6 repelling beads joined by 7 springs

Classical beads a to f move in three dimensions. Each of the springs ab, bc, bd, bf, cd, ce, de has the energy r²/2, and each of the 15 pairs of beads adds −ln r, r being their distance. Springs can cross. Enclose the lowest energy E₀.

Bounds are rounded outwards (lower ones down, upper ones up), the best c down, and energies in other dimensions up. Gaps come from the printed bounds.

For any w > 0, −ln r ≥ m(w) − wr²/2 with m = (1 + ln w)/2, and equality at w = 1/r². Giving each pair a weight w leaves Σ m(w) plus a quadratic form in the positions, with the matrix Ω = L − L(w), where L is the springs' graph Laplacian and L(w) that of the weights. So Ω ⪰ 0 proves E₀ ≥ Σ m(w).

Equal weights. The degrees are 1, 4, 3, 3, 2, 1, and det(λ − L) = λ(λ − 1)(λ − 3)(λ − 4)(λ² − 6λ + 4). Its lowest nonzero root, 0.7639, must cover the eigenvalue 6w of L(w), so w = 0.1273 (rounded down) and E₀ ≥ −7.96.

Paths. There are 7, 6, 2 pairs at graph distances D = 1, 2, 3. Try w = c/D². By Cauchy–Schwarz a pair's r² is at most D times the sum of r² along a shortest path, so it loads each spring there by c/D, shared equally among such paths. The loads, divided by c, are
ab bf: 1 + 3/2 + 1/3 = 2.8333
bc bd: 1 + (5/2)/2 + 1/3 = 2.5833
ce de: 1 + (1/2)/2 + 1/3 = 1.5833
cd: 1
Loads up to 1 keep Ω ⪰ 0, so c ≈ 0.3529. The unrounded c gives m ≈ −0.0207, −0.7139, −1.1193 and E₀ ≥ −6.67. Testing Ω directly allows c = 0.4265, for −5.25.

Free weights. E is convex in the Gram matrix of the beads, so its minimum in 5 dimensions is easy to find, and its unrounded distances give the best w, here rounded down.
pairs | D | r | w | m
ab bf | 1 | 1.698 | 0.346 | −0.0307
bc bd | 1 | 1.647 | 0.368 | 0.0002
cd | 1 | 0.849 | 1.38 | 0.6610
ce de | 1 | 1.243 | 0.647 | 0.2823
ac ad cf df | 2 | 3.100 | 0.104 | −0.6317
af | 2 | 2.271 | 0.193 | −0.3225
be | 2 | 2.760 | 0.131 | −0.5163
ae ef | 3 | 4.179 | 0.0572 | −0.9306
Ω has the diagonal 0.196, 2.441, 0.397, 0.397, 0.461, 0.196, and exact elimination finds only the positive pivots 0.196, 0.257, 0.03, 0.02, 0.0007. So E₀ ≥ −4.063. Weights of 14 digits (<0.01 s) give −4.0489376, and with the best of 150 descents in 3D,
−4.0489376 ≤ E₀ ≤ −4.0489375.

Relative to the spring energy, which the virial theorem fixes at 7.5, the gap is 52% with equal weights, 35% with paths, 16% with the best c and under 0.0001% with free weights. The relaxed optimum spans 3 dimensions (numerically), with Σx² = 13.9, 2.58, 0.360 along its principal axes. The best energies found in 1D (−2.9432) and in 2D (−4.0390) obey the same bound.